Ising model on the fcc lattice, with J₁, J₃, J₄ and J₅

The infinite fcc lattice consists of the integer points (x, y, z) with x + y + z even, with metric R² = x² + y² + z². Each site has a spin σ = ±1, and H = Σ J σᵢσⱼ, counting each pair once, with couplings labelled by symmetry class.

class | R² | example | pairs per site
1 | 2 | (0,0,0) to (1,1,0) | 6
3 | 6 | (0,0,0) to (2,1,1) | 12
4 | 8 | (0,0,0) to (2,2,0) | 6
5 | 10 | (0,0,0) to (3,1,0) | 12

Bound the ground-state energy per site, E₀, for (J₁, J₃, J₄, J₅) = (−12, 7, −1, −4), (−3, 1, 1, 1), (2, 2, −1, 1), (6, 5, 6, 5) and (6, 1, −1, −3).

With spatial averages C = ⟨σᵢσⱼ⟩, the energy per site is E = 6J₁C₁ + 12J₃C₃ + 6J₄C₄ + 12J₅C₅. An inequality that holds in every state of a small cluster can be averaged over all the cluster's symmetry images. That makes it a linear constraint on these moments in any configuration, periodic or not. Below, a, b, c, … are the values on a cluster's sites, in order, and brackets give the classes of their pairs. Each step adds a constraint that the last optimum violates, and minimizes E again. The steps were picked from a wider search, with the final certificate known.

For (−12, 7, −1, −4), E = −72C₁ + 84C₃ − 6C₄ − 48C₅. Term by term, E ≥ −210 at the moments (C₁, C₃, C₄, C₅) = (1, −1, 1, 1).
On the triangle a (0,0,0), b (3,1,0), c (1,0,1) [ac in class 1; bc in 3; ab in 5], ⟨(b+c−a)²⟩ = 3 − 2C₁ + 2C₃ − 2C₅ ≥ 1, as the sum is odd, so L₁ = 1 − C₁ + C₃ − C₅ ≥ 0. It was −2 at the last optimum; now linear programming gives E ≥ −114 at (1, −1, 1, −1).
On the equilateral triangle a (1,2,−1), b (0,0,0), c (2,1,1) [all pairs in class 3], (a+b+c)² ≥ 1 gives L₂ = 1 + 3C₃ ≥ 0. It was −2; now E ≥ −90 at (1, −1/3, 1, −1/3).
On (0,0,0), (1,1,0), (−1,0,1) [ab, ac in 1; bc in 3], (b+c−a)² ≥ 1 gives L₃ = 1 − 2C₁ + C₃ ≥ 0. It was −4/3; now E ≥ −74 at (1/3, −1/3, 1, 1/3).
On (−2,0,0), (0,2,0), (1,0,1) [bc in 3; ab in 4; ac in 5], (b+c−a)² ≥ 1 gives L₄ = 1 + C₃ − C₄ − C₅ ≥ 0. It was −2/3; now E ≥ −70 at (1/3, −1/3, 1/3, 1/3).
On a (0,1,−1), b (0,0,0), c (1,1,0), d (2,2,0), e (1,0,1) [ab, ac, bc, be, cd, ce in 1; ad, ae, de in 3; bd in 4], ⟨(a−b−c+d+e)²⟩ = 5 − 8C₁ + 6C₃ − 2C₄ ≥ 1, so L₅ = 2 − 4C₁ + 3C₃ − C₄ ≥ 0. It was −2/3; now E ≥ −66 at (1/3, −1/3, −1/3, 1/3).
The certificate is E + 66 = 48L₁ + 6L₂ + 6L₅, in which no term is negative. From above, a search of periodic cells suggests σ = −1 only where z ≡ 0, 1 mod 4 (4-site cell). Per cell 8 of 24, 32 of 48, 16 of 24 and 16 of 48 pairs are antiparallel, which matches the optimum, so E₀ = −66.
Relative to the ordering energy (a uniformly random configuration’s energy minus this one’s), 66, the gap went 218%, 73%, 36%, 12%, 6.1%, 0, and dropping one constraint reopens it to 48% (L₁), 18% (L₂) or 6.1% (L₅). For general couplings the multipliers are −12J₅ on L₁, J₁ + 4J₃ + 2J₄ + 2J₅ on L₂, 12J₄ + 6J₅ − 3J₁ on L₃ and −6J₄ on L₅. Varying J₅ alone, the proof holds for −4 ≤ J₅ ≤ 0.

For (−3, 1, 1, 1), E = −18C₁ + 12C₃ + 6C₄ + 12C₅. With L₁ to L₅, E ≥ −28 at (1/3, −1/3, −1, −1).
On (0,0,0), (3,1,0), (1,3,0) [bc in 4; ab, ac in 5], (a+b+c)² ≥ 1 gives L₆ = 1 + C₄ + 2C₅ ≥ 0. It was −2; now E ≥ −16 at (1/3, −1/3, −1, 0).
On a (2,0,0), b (0,2,0), c (−1,0,1), d (0,1,1), e (1,1,2) [bd, cd, de in 1; ad, ae, bc, be, ce in 3; ab in 4; ac in 5], ⟨(a+b+c−d+e)²⟩ = 5 − 6C₁ + 6C₃ + 2C₄ + 2C₅ ≥ 1, so L₇ = 2 − 3C₁ + 3C₃ + C₄ + C₅ ≥ 0. It was −1; now E ≥ −15 at (1/2, 0, 0, −1/2).
The certificate is E + 15 = (21/4)L₃ + (3/4)L₅ + (21/4)L₆ + (3/2)L₇. Take σ = −1 only where x + y − z ≡ 0, 2 mod 8 (4-site cell). Per cell 6 of 24, 24 of 48, 12 of 24 and 36 of 48 pairs are antiparallel, which matches the optimum, so E₀ = −15.
Relative to the ordering energy, 15, the gap went 87%, 6.7%, 0, and dropping one constraint reopens it to 16% (L₃), 6.7% (L₅), 60% (L₆) or 6.7% (L₇). The simpler choice of σ = +1 only where z ≡ 0 mod 3 (3-site cell) has moments (1/9, −1/3, 1/9, 5/9), so the certificate's nonzero terms are L₃ = 4/9, L₅ = 4/9, L₆ = 20/9 and L₇ = 4/3, and it lies (21/4)·(4/9) + (3/4)·(4/9) + (21/4)·(20/9) + (3/2)·(4/3) = 49/3 above the lower bound.

For (2, 2, −1, 1), E = 12C₁ + 24C₃ − 6C₄ + 12C₅. With L₁ to L₇, E ≥ −38 at (−1, −1/3, 1, −1).
On (0,0,0), (3,1,0), (0,1,1) [ac in 1; ab, bc in 5], (a+b+c)² ≥ 1 gives L₈ = 1 + C₁ + 2C₅ ≥ 0. It was −2; now E ≥ −24 at (−1, −1/3, 2/3, 0).
On (0,0,0), (2,2,0), (1,0,1) [ac in 1; bc in 3; ab in 4], (a−b+c)² ≥ 1 gives L₉ = 1 + C₁ − C₃ − C₄ ≥ 0. It was −1/3; now E ≥ −22 at (−1, −1/3, 1/3, 0).
The certificate is E + 22 = 10L₂ + 6L₈ + 6L₉. Take σ = −1 only where y ≡ 0 mod 2 (2-site cell, L1₀ order). Per cell 8 of 12, 16 of 24, 0 of 12 and 16 of 24 pairs are antiparallel, and the moments are (−1/3, −1/3, 1, −1/3), so E₀ = −22.
Relative to the ordering energy, 22, the gap went 73%, 9.1%, 0, and dropping one constraint reopens it to 64% (L₂), 36% (L₈) or 9.1% (L₉). The simpler choice of σ = +1 everywhere has moments (1, 1, 1, 1), so the certificate's nonzero terms are L₂ = 4 and L₈ = 4, and it lies 10·4 + 6·4 = 64 above the lower bound.

For (6, 5, 6, 5), E = 36C₁ + 60C₃ + 36C₄ + 60C₅. With L₁ to L₉, E ≥ −92 at (−1, −1/3, −1, 0).
On a (0,0,−2), b (0,−2,0), c (−2,0,0), d (1,1,0), e (1,0,1), add these lines, whose means follow the arrows:
  de → C₁
  ad + be → 2C₃
  ab + ac + bc → 3C₄
  ae + bd + cd + ce → 4C₅
Over 2⁵ states the least sum is −2, so L₁₀ = 2 + C₁ + 2C₃ + 3C₄ + 4C₅ ≥ 0. It was −8/3; now E ≥ −60 at (−1, −1/3, −1/9, 0).
On a (1,0,−1), b (0,1,−1), c (1,−1,0), d (2,0,0), e (−1,1,0), f (0,2,0), g (0,−1,1), k (−1,0,1), l (2,1,1), m (1,2,1), o (0,0,2), p (1,1,2) [ab, ac, ad, be, bf, cd, cg, dl, ef, ek, fm, gk, go, ko, lm, lp, mp, op in 1; ae, af, ag, al, bc, bd, bk, bm, ck, cl, co, dg, dm, dp, eg, em, eo, fk, fl, fp, gp, kp, lo, mo in 3; ak, am, bg, bl, ce, cp, df, do, ep, fo, gl, km in 4; ao, ap, bo, bp, cf, cm, de, dk, el, fg, gm, kl in 5], ⟨(a+b+c+d+e+f+g+k+l+m+o+p)²⟩ = 12 + 36C₁ + 48C₃ + 24C₄ + 24C₅, so L₁₁ = 1 + 3C₁ + 4C₃ + 2C₄ + 2C₅ ≥ 0. It was −32/9; now E ≥ −69/2 at (1/4, −1/4, 1/4, −5/8).
On a (1,0,−1), b (0,1,−1), c (0,−2,0), d (−2,0,0), e (0,0,0), f (1,0,1), g (0,1,1) [ab, ae, be, ef, eg, fg in 1; af, bg, ce, de in a further class 2, with R² = 4; ac, ag, bd, bf, cf, dg in 3; cd in 4; ad, bc, cg, df in 5], ⟨(a+b+c+d−e+f+g)²⟩ = 7 − 4C₁ + 12C₃ + 2C₄ + 8C₅ ≥ 1, so L₁₂ = 3 − 2C₁ + 6C₃ + C₄ + 4C₅ ≥ 0. It was −5/4; now E ≥ −32 at (1/9, −1/9, 1/9, −5/9).
On a cluster of 10 sites, optimized weights (not listed), checked on all 2¹⁰ states, give L₁₃ = 23 + 18C₁ + 38C₃ + 13C₄ + 48C₅ ≥ 0. It was −40/9; now E ≥ −3228/109 at (21/109, −16/109, −9/109, −45/109).
The certificate is E + 3228/109 = (519/109)L₁₀ + (795/109)L₁₁ + (33/218)L₁₂ + (117/218)L₁₃. Take σ = −1 only where 2x + z ≡ 0, 1 mod 4 (4-site cell, chalcopyrite-like order). Per cell 16 of 24, 16 of 48, 16 of 24 and 32 of 48 pairs are antiparallel, and the moments are (−1/3, 1/3, −1/3, −1/3), so −3228/109 ≤ E₀ ≤ −24. The gap, (33/218)·4 + (117/218)·(28/3) = 612/109, comes from L₁₂ = 4 and L₁₃ = 28/3. The search did not close it.
Relative to the ordering energy, 24, the gap went 283%, 150%, 44%, 33%, 23%, and dropping one constraint widens it to 27% (L₁₀), 135% (L₁₁), 24% (L₁₂) or 33% (L₁₃). The simpler choice of σ = −1 only where y ≡ 0 mod 2 (2-site cell, L1₀ order) has moments (−1/3, −1/3, 1, −1/3), so the certificate's nonzero terms are L₁₀ = 8/3, L₁₂ = 4/3 and L₁₃ = 4/3, and it lies (519/109)·(8/3) + (33/218)·(4/3) + (117/218)·(4/3) = 1484/109 above the lower bound.

For (6, 1, −1, −3), E = 36C₁ + 12C₃ − 6C₄ − 36C₅. With L₁ to L₁₃, E ≥ −72 at (−1, 0, 0, 1).
On the sites of L₈, (a−b+c)² ≥ 1 gives L₁₄ = 1 + C₁ − 2C₅ ≥ 0. It was −2; now E ≥ −174/5 at (−3/5, −1/5, 3/5, 1/5).
On (0,0,0), (1,1,0), (1,0,1) [all pairs in class 1], (a+b+c)² ≥ 1 gives L₁₅ = 1 + 3C₁ ≥ 0. It was −4/5; now E ≥ −30 at (−1/3, −1/3, 1/3, 1/3).
On a (0,0,0), b (2,0,0), c (1,1,0), d (1,3,0), e (1,0,1) [ac, ae, bc, be, ce in 1; ab, cd in 2; ad, bd, de in 5], ⟨(a+b+c−d+e)²⟩ = 5 + 10C₁ − 6C₅ ≥ 1, so L₁₆ = 2 + 5C₁ − 3C₅ ≥ 0. It was −2/3; now E ≥ −26 at (−1/7, −1/3, 5/21, 3/7).
On a (−2,0,0), b (1,1,0), c (0,2,0), d (1,0,1), e (−2,1,1), f (0,0,2), add:
  2(ae + bd) + bc + df → 6C₁
  bf + cd − (ce + ef) → 0, in class 3
  −(ac + af) → −2C₄
  −2(ab + ad + be + de) → −8C₅
Over 2⁶ states the least sum is −4, so L₁₇ = 2 + 3C₁ − C₄ − 4C₅ ≥ 0. It was −8/21; now E ≥ −70/3 at (−1/3, −1/3, 5/9, 1/9).
On a (1,0,−1), b (0,1,−1), c (1,−1,0), d (2,0,0), e (−1,1,0), f (1,1,0), g (0,2,0), k (2,2,0), l (0,−1,1), m (−1,0,1), o (1,0,1), p (0,1,1), r (2,1,1), s (1,2,1), t (0,0,2), u (2,0,2), v (1,1,2), w (0,2,2), add:
  4(dr + gs + tv) + 3(ab + cl + em) + 2(df + do + fg + fk + fo + fp + fr + fs + gp + op + or + ot + ou + ov + ps + pt + pv + pw) + af + bf + co + ep + kr + ks + lo + mp + rs + ru + rv + sv + sw + uv + vw → 72C₁
  2(ak + bk + cu + ew + fu + fw + ko + kp + lu + mw + ow + pu) + ds + dv + gr + gv + rt + st → 30C₃
  dg + dt + gt → 3C₄
  −(au + bw + ck + ek + lw + mu) − 3(at + av + bt + bv + cg + cs + de + dm + er + gl + ls + mr) → −42C₅
  dk + du + gk + gw + tu + tw − (ao + bp + cf + ef + lp + mo) → 0, in class 2
Over 2¹⁸ states the least sum is −33, so L₁₈ = 11 + 24C₁ + 10C₃ + C₄ − 14C₅ ≥ 0. It was −4/3; now E ≥ −202/9 at (−5/27, −1/3, 11/27, 7/27).
The certificate is E + 202/9 = (16/9)L₂ + (20/3)L₁₇ + (2/3)L₁₈. Take σ = +1 only where z ≡ 0 mod 3 (3-site cell). Per cell 8 of 18, 24 of 36, 8 of 18 and 8 of 36 pairs are antiparallel, and the moments are (1/9, −1/3, 1/9, 5/9), so −202/9 ≤ E₀ ≤ −62/3. The gap, (2/3)·(8/3) = 16/9, comes from L₁₈ = 8/3. The search did not close it.
Relative to the ordering energy, 62/3, the gap went 248%, 68%, 45%, 26%, 13%, 8.6%, and dropping one constraint widens it to 12% (L₂), 22% (L₁₇) or 13% (L₁₈). The simpler choice of σ = −1 only where y ≡ 0 mod 2 (2-site cell, L1₀ order) has moments (−1/3, −1/3, 1, −1/3), so the certificate's nonzero terms are L₁₇ = 4/3 and L₁₈ = 16/3, and it lies (20/3)·(4/3) + (2/3)·(16/3) = 112/9 above the lower bound.

The searches whose results were kept took 3 s.